The anatomy of a DQG certificate for 3-fluorocyclopropene (C₃H₃F), (8e, 8o)

The model geometry is Cs, with these bond lengths in Å: C1–C2 1.31; C1–C3, C2–C3 1.48; C3–F 1.38; C1–H1, C2–H2 1.06; C3–H3 1.08. Angles: F–C3–C1 118°, H3–C3–C1 125°, H1–C1–C3 145°. Dihedrals: C2–C3–C1–H1 177°, F–C3–C1–C2 about −105°, H3–C3–C1–C2 about 110°. H is the Coulomb Hamiltonian of 8 electrons in the 8 natural orbitals of a ¹A′ CASSCF/cc-pVDZ solution, with 11 inner orbitals (8 a′, 3 a″) kept full. This finite model is defined by its integrals in double precision, and its lower bounds say nothing about the continuum.

Orbitals (Cs labels; main atomic weights):
1 (a′): σ(C–C, C–H); C1/C2 2s 38%, H1/H2 1s 37%
2 (a″): σ(C1–H1, C2–H2); H1/H2 1s 43%, C1/C2 2p 35%
3 (a′): σ(C1–C2); C1/C2 2p 86%
4 (a′): mixed; C1/C2 2p 94%
5 (a″): mixed; C1/C2 2p 99%
6 (a″): σ*(C–C, C–H); C1/C2 2s 44%, C1/C2 2p 37%
7 (a′): σ*(C1–H1, C2–H2); H1/H2 1s 55%, C1/C2 2s 23%
8 (a″): σ*(C–C, C–H); C1/C2 2p 49%, H1/H2 1s 40%

The determinant Φ with occupations |22220000⟩ lies at −214.6954 hartree. E is H's lowest singlet eigenvalue, in millihartree (mEh) from there, and −E will be called the correlation energy. Which spin and symmetry blocks of the D, Q and G conditions carry the lower bound, and which squares hold its slack?

Energy bounds are rounded outwards (lower ones down, upper ones up). The gaps and percentages that follow come from the printed numbers, except the channels' shares in Φ and Ψ, which are rounded to add up to 100%.

⟨H⟩ is linear in the one- and two-electron density matrices (the moments), so its minimum under conditions that every state obeys is a lower bound, here certified in interval arithmetic. The minimizing moments are called the optimum. With annihilators a, occupations n = a†a and their total N, ⟨B†B⟩ ≥ 0 for any linear combination B of monomials aa (D), a†a† (Q) or a†a (G). For aaa (T1) or a†aa (T2), the three-electron terms cancel in ⟨B†B + BB†⟩ ≥ 0. T2′ is ⟨B†B + CC†⟩ ≥ 0, where C is of type a†aa and B adds single annihilators to it. The moments are spin-invariant, and obey the sum rules ⟨X(N − 8)⟩ = ⟨XS_z⟩ = 0 for X = 1 or a†a. So the 8 electrons form 10 singlet and 18 triplet pairs, as do the 8 holes. The singlet operators are P(p,q) = (a_p↑a_q↓ + a_q↑a_p↓)/√2, P(p,p) = a_p↑a_p↓ and C(p,q) = (a†_p↑a_q↑ + a†_p↓a_q↓)/√2, and the triplets are represented by R(p,q) = a_p↑a_q↑ and M(p,q) = a†_p↑a_q↓. Each condition thus splits into a singlet and a triplet channel, which are matrices with a row for each operator.

Full CI (900 ¹A′ functions) gives a state Ψ with the leading weights |22220000⟩ 0.940, |22202000⟩ 0.024, |22111100⟩ 0.0078, |11220011⟩ 0.0032, |11220110⟩ 0.0024, |22020200⟩ 0.0023 and occupations 1.983, 1.982, 1.977, 1.936, 0.065, 0.025, 0.017, 0.014. Ψ proves E ≤ −94.783 and is numerically exact, so a lower bound's gap to that is its own slack. DQG gives E ≥ −105.07 in 0.2 s, a gap of 10.287 mEh, or 11% of the correlation energy.

The multipliers found write H − L = Σ w B†B, with L the bound and w ≥ 0 in mEh, up to the sum rules and the spin average. So in Φ the squares add up to −L = 105.07 mEh. These are the largest, with the leading terms of each normalized B (all such details are uncertified).
block | terms of B that annihilate Φ | its other terms | w | ⟨B†B⟩ in Φ | product
G singlet A″ | 0.44 C(3,6) + 0.37 C(7,8) − 0.36 C(1,2) + … | 0.12 C(5,4) + 0.06 C(6,3) + 0.04 C(8,3) − 0.03 C(6,1) − 0.03 C(7,2) + … | 1689 | 0.021 | 35.5
G singlet A″ | 0.57 C(2,7) − 0.42 C(1,8) + 0.37 C(1,6) + … | −0.08 C(5,4) + 0.05 C(7,2) − 0.05 C(8,3) + 0.04 C(6,1) − 0.04 C(6,3) + … | 978 | 0.016 | 15.6
G triplet A″ | 0.45 M(2,7) − 0.38 M(3,8) − 0.38 M(3,6) + … | 0.10 M(5,4) − 0.05 M(7,2) − 0.05 M(6,1) + 0.04 M(6,3) + 0.04 M(8,3) + … | 566 | 0.018 | 10.2
G singlet A′ | 0.53 C(1,7) − 0.49 C(2,8) + 0.34 C(2,6) + … | 0.19 C(3,3) − 0.16 C(2,2) − 0.12 C(1,1) + 0.09 C(4,4) + 0.06 C(7,1) + … | 1054 | 0.0083 | 8.75
That is 67% of the sum.

In Ψ they add up to the gap, and the bound would be exact if every B annihilated Ψ. These are the largest there.
block | terms of B that annihilate Φ | its other terms | w | ⟨B†B⟩ in Ψ | product
G singlet A″ | 0.44 C(3,6) + 0.37 C(7,8) − 0.36 C(1,2) + … | 0.12 C(5,4) + 0.06 C(6,3) + 0.04 C(8,3) − 0.03 C(6,1) − 0.03 C(7,2) + … | 1689 | 0.00049 | 0.828
G singlet A″ | 0.75 C(4,6) + 0.46 C(3,5) − 0.37 C(1,5) + … | −0.05 C(5,1) + 0.03 C(6,4) − 0.01 C(8,4) − 0.01 C(5,3) + … | 353 | 0.0018 | 0.635
G singlet A′ | 0.79 C(5,6) + 0.42 C(4,3) + 0.28 C(2,5) + … | 0.02 C(5,2) − 0.01 C(7,4) + … | 427 | 0.0015 | 0.641
G singlet A′ | 0.60 C(1,4) − 0.56 C(5,8) + 0.38 C(3,4) + … | −0.02 C(4,4) + … | 149 | 0.0041 | 0.611
That is 26% of the sum.

Each channel's share of those two sums, over all its squares before rounding, and the bound without it:
channel | rows | in Φ | in Ψ | E ≥ without it | factor on the gap
D singlet | 36 | 6% | 4% | −109.11 | ×1.39
D triplet | 28 | < 1% | 3% | −105.58 | ×1.05
Q singlet | 36 | 10% | 10% | −109.76 | ×1.46
Q triplet | 28 | < 1% | 2% | −105.41 | ×1.03
G singlet | 64 | 67% | 62% | −640 | ×53.0
G triplet | 64 | 17% | 19% | −115.9 | ×2.05

Without the G singlet, the optimum violates G, for example on orbitals 1 [σ(C–C, C–H)], 2 [σ(C1–H1, C2–H2)] and 4, 5 [mixed]. Take B₁ = a†₅↑a₄↑, B₂ = a†₄↓a₅↓ and B₃ = a†₁↑a₂↑.
rounded mean of | Ψ | optimum
B₁†B₁ = n₄↑(1−n₅↑) = n₄↑ − n₄↑n₅↑ | 0.966 | 0.780
B₂†B₂ = (1−n₄↓)n₅↓ = n₅↓ − n₄↓n₅↓ | 0.031 | 0.212
B₃†B₃ = (1−n₁↑)n₂↑ = n₂↑ − n₁↑n₂↑ | 0.008 | 0.067
B₁†B₂ = a†₄↑a₅↑a†₄↓a₅↓ = a†₄↑a†₄↓a₅↓a₅↑ | −0.153 | −0.408
B₁†B₃ = a†₄↑a₅↑a†₁↑a₂↑ = a†₁↑a†₄↑a₅↑a₂↑ | 0.000 | 0.179
B₂†B₃ = a†₅↓a₄↓a†₁↑a₂↑ = a†₁↑a†₅↓a₄↓a₂↑ | 0.000 | 0.168
For B = B₁ + B₂ − B₃, the last column gives ⟨B†B⟩ = 0.780 + 0.212 + 0.067 − 2×0.408 − 2×0.179 − 2×0.168 = −0.451, against 0.699 in Ψ.

Without the G triplet, the optimum violates G, for example on orbitals 2 [σ(C1–H1, C2–H2)], 4, 5 [mixed] and 7 [σ*(C1–H1, C2–H2)]. Take B₁ = a†₅↑a₄↓, B₂ = a†₄↑a₅↓ and B₃ = a†₂↑a₇↓.
rounded mean of | Ψ | optimum
B₁†B₁ = n₄↓(1−n₅↑) = n₄↓ − n₄↓n₅↑ | 0.961 | 0.958
B₂†B₂ = (1−n₄↑)n₅↓ = n₅↓ − n₄↑n₅↓ | 0.026 | 0.030
B₃†B₃ = (1−n₂↑)n₇↓ = n₇↓ − n₂↑n₇↓ | 0.004 | 0.008
B₁†B₂ = a†₄↓a₅↑a†₄↑a₅↓ = −a†₄↑a†₄↓a₅↓a₅↑ | 0.153 | 0.165
B₁†B₃ = a†₄↓a₅↑a†₂↑a₇↓ = −a†₂↑a†₄↓a₇↓a₅↑ | −0.020 | −0.065
B₂†B₃ = a†₅↓a₄↑a†₂↑a₇↓ = −a†₂↑a†₅↓a₇↓a₄↑ | −0.005 | −0.002
For B = B₁ − 4B₂ + 4B₃, the last column gives ⟨B†B⟩ = 0.958 + 16×0.030 + 16×0.008 − 8×0.165 − 8×0.065 + 32×0.002 = −0.210, against 0.217 in Ψ.

Without the Q singlet, the optimum violates Q, for example on orbitals 2 [σ(C1–H1, C2–H2)] and 4, 5 [mixed]. Take B₁ = a†₅↑a†₅↓, B₂ = a†₄↑a†₄↓ and B₃ = a†₂↑a†₂↓.
rounded mean of | Ψ | optimum
B₁†B₁ = (1−n₅↑)(1−n₅↓) = 1 − n₅↑ − n₅↓ + n₅↑n₅↓ | 0.960 | 0.958
B₂†B₂ = (1−n₄↑)(1−n₄↓) = 1 − n₄↑ − n₄↓ + n₄↑n₄↓ | 0.025 | 0.032
B₃†B₃ = (1−n₂↑)(1−n₂↓) = 1 − n₂↑ − n₂↓ + n₂↑n₂↓ | 0.004 | 0.008
B₁†B₂ = a₅↓a₅↑a†₄↑a†₄↓ = a†₄↑a†₄↓a₅↓a₅↑ | −0.153 | −0.161
B₁†B₃ = a₅↓a₅↑a†₂↑a†₂↓ = a†₂↑a†₂↓a₅↓a₅↑ | −0.018 | −0.068
B₂†B₃ = a₄↓a₄↑a†₂↑a†₂↓ = a†₂↑a†₂↓a₄↓a₄↑ | 0.003 | −0.006
For B = B₁ + 3B₂ + 3B₃, the last column gives ⟨B†B⟩ = 0.958 + 9×0.032 + 9×0.008 − 6×0.161 − 6×0.068 − 18×0.006 = −0.164, against 0.249 in Ψ.

Without the D singlet, the optimum violates D, for example on orbitals 4, 5 [mixed] and 8 [σ*(C–C, C–H)]. Take B₁ = a₄↓a₄↑, B₂ = a₅↓a₅↑ and B₃ = a₈↓a₈↑.
rounded mean of | Ψ | optimum
B₁†B₁ = n₄↑n₄↓ | 0.960 | 0.955
B₂†B₂ = n₅↑n₅↓ | 0.025 | 0.029
B₃†B₃ = n₈↑n₈↓ | 0.002 | 0.002
B₁†B₂ = a†₄↑a†₄↓a₅↓a₅↑ | −0.153 | −0.164
B₁†B₃ = a†₄↑a†₄↓a₈↓a₈↑ | −0.002 | −0.023
B₂†B₃ = a†₅↑a†₅↓a₈↓a₈↑ | 0.001 | −0.009
For B = B₁ + 4B₂ + 4B₃, the last column gives ⟨B†B⟩ = 0.955 + 16×0.029 + 16×0.002 − 8×0.164 − 8×0.023 − 32×0.009 = −0.333, against 0.184 in Ψ.

Without the D triplet, the optimum violates D, for example on orbitals 1 [σ(C–C, C–H)], 2 [σ(C1–H1, C2–H2)], 3 [σ(C1–C2)], 7 [σ*(C1–H1, C2–H2)] and 8 [σ*(C–C, C–H)]. Take B₁ = a₈↑a₁↑, B₂ = a₇↑a₂↑ and B₃ = a₈↑a₃↑.
rounded mean of | Ψ | optimum
B₁†B₁ = n₁↑n₈↑ | 0.00514 | 0.00436
B₂†B₂ = n₂↑n₇↑ | 0.00455 | 0.00400
B₃†B₃ = n₃↑n₈↑ | 0.00431 | 0.00292
B₁†B₂ = a†₁↑a†₈↑a₇↑a₂↑ | 0.00273 | 0.00154
B₁†B₃ = n₈↑a†₁↑a₃↑ | −0.00173 | −0.00289
B₂†B₃ = a†₂↑a†₇↑a₈↑a₃↑ | 0.00150 | 0.00194
For B = B₁ − B₂ + B₃, the last column gives ⟨B†B⟩ = 0.00436 + 0.00400 + 0.00292 − 2×0.00154 − 2×0.00289 − 2×0.00194 = −0.00146, against 0.00208 in Ψ.

Dropping a single symmetry block of G gives these lower bounds, and factors on the gap.
symmetry | rows | singlet | triplet
A′ | 32 | −128.2 (×3.25) | −108.05 (×1.29)
A″ | 32 | −635 (×52.5) | −114.9 (×1.96)

Adding three-index channels to DQG, one at a time:
added | rows | E ≥ | gap closed | seconds
T1 doublet | 168 | −97.58 | 73% | 0.4
T1 quartet | 56 | −103.73 | 13% | 0.2
T2′ doublet | 520 | −95.064 | 97% | 2.9
T2′ quartet | 224 | −97.89 | 70% | 0.6
all four | 968 | −95.061 | 97% | 3.9